Ground state of a quantum tree with eight Dirichlet ends

The wires are AB, AC, BE, CD, CF, EG, FH, FI, IJ, AO, BO, EO, GO, GO, IO, JO, JO of length 1. On each, the Hamiltonian is −d²/dx². At an end marked O, ψ = 0. At the vertices A to J, ψ is continuous and its outgoing slopes add up to zero. Bound the lowest level λ₁.

Bounds are rounded outwards (lower ones down, upper ones up), and the tabulated energies are rounded up. Gaps come from the printed bounds.

The total length is 17, and cutting CD or FH would isolate a part from O, so rearrangement onto an interval with one free end gives λ₁ ≥ π²/1156 ≥ 0.00853.

The torsion function w solves −w″ = 1. Its vertex values, named after the vertices, obey Σ(own − neighbour's)/ℓ = Σℓ/2, summed over a vertex's wires, of lengths ℓ:

6A − 2B − 2C = 3
−2A + 6B − 2E = 3
−2A + 6C − 2D − 2F = 3
−2C + 2D = 1
−2B + 6E − 2G = 3
−2C + 6F − 2H − 2I = 3
−2E + 6G = 3
−2F + 2H = 1
−2F + 6I − 2J = 3
−2I + 6J = 3

So (A, B, C, D, E, F, G, H, I, J) = (1266, 892, 2189, 2428, 693, 2156, 470, 2395, 1167, 628)/478.

wire | ℓ | w, with x from the first end | maximum | ∫w | ∫w²
AB | 1 | 633/239 − 135x/478 − x²/2 | 2.649 at A | 2.3407 | 5.531
AC | 1 | 633/239 + 581x/239 − x²/2 | 4.579 at C | 3.6974 | 13.983
BE | 1 | 446/239 + 20x/239 − x²/2 | 1.870 at x = 20/239 | 1.7413 | 3.048
CD | 1 | 2189/478 + x − x²/2 | 5.079 at D | 4.9128 | 24.158
CF | 1 | 2189/478 + 103x/239 − x²/2 | 4.672 at x = 103/239 | 4.6283 | 21.423
EG | 1 | 693/478 + 8x/239 − x²/2 | 1.450 at x = 8/239 | 1.2999 | 1.709
FH | 1 | 1078/239 + x − x²/2 | 5.010 at H | 4.8438 | 23.485
FI | 1 | 1078/239 − 375x/239 − x²/2 | 4.510 at F | 3.5593 | 13.027
IJ | 1 | 1167/478 − 150x/239 − x²/2 | 2.441 at I | 1.9609 | 3.953
AO | 1 | 633/239 − 1027x/478 − x²/2 | 2.649 at A | 1.4076 | 2.567
BO | 1 | 446/239 − 653x/478 − x²/2 | 1.866 at B | 1.0164 | 1.325
EO | 1 | 693/478 − 227x/239 − x²/2 | 1.450 at E | 0.8082 | 0.830
GO | 1 | 235/239 − 231x/478 − x²/2 | 0.9833 at G | 0.5750 | 0.413
GO | 1 | 235/239 − 231x/478 − x²/2 | 0.9833 at G | 0.5750 | 0.413
IO | 1 | 1167/478 − 464x/239 − x²/2 | 2.441 at I | 1.3040 | 2.199
JO | 1 | 314/239 − 389x/478 − x²/2 | 1.314 at J | 0.7402 | 0.693
JO | 1 | 314/239 − 389x/478 − x²/2 | 1.314 at J | 0.7402 | 0.693

For a positive function, the least value of −w″/w is a lower bound (Barta), so λ₁ ≥ 1/max w ≥ 0.1968. As a trial state, w gives λ₁ ≤ ∫w/∫w² ≈ 36.151/119.45, at most 0.3027.

Grounding one more vertex (ψ = 0 there) gives a lowest level of at most λ₂. The new torsion function peaks at 23/6 for A, 4.646 for B, 57/26 for C, 3.450 for D, 49/10 for E, 2.292 for F, 5.033 for G, 3.537 for H, 3.988 for I and 135/28 for J. With C grounded it has A = 9/10, B = 6/5, D = 1/2, E = 6/5, F = 22/13, G = 9/10, H = 57/26, I = 18/13, J = 25/26 and peaks at H, so Barta gives λ₂ ≥ 0.456.

With more digits, the energy of w is 36.15098/119.4474 ≈ 0.302652, and its variance is 17/119.4474 − 0.302652² ≈ 0.050724. Temple's bound is 0.302652 − 0.050724/(0.456 − 0.302652), which leaves nothing. Each further step solves −v″ = w and replaces w by v. The table gives its energy and variance, and Temple's bound both with λ₂ ≥ 0.456 and with λ₂ ≥ 0.882, which an exact count of levels proves.

step | upper | variance | lower, with 0.456 | with 0.882 | smaller gap/upper | time so far
1 | 0.302652 | 0.050724 | no bound | 0.2150 | 29% | <1 ms
2 | 0.2691 | 0.001664 | 0.2601 | 0.2663 | 1.0% | 2 ms
3 | 0.267257 | 9.6×10⁻⁵ | 0.26674 | 0.26710 | 0.059% | 4 ms
4 | 0.267143 | 6.3×10⁻⁶ | 0.267109 | 0.267132 | 0.0041% | 6 ms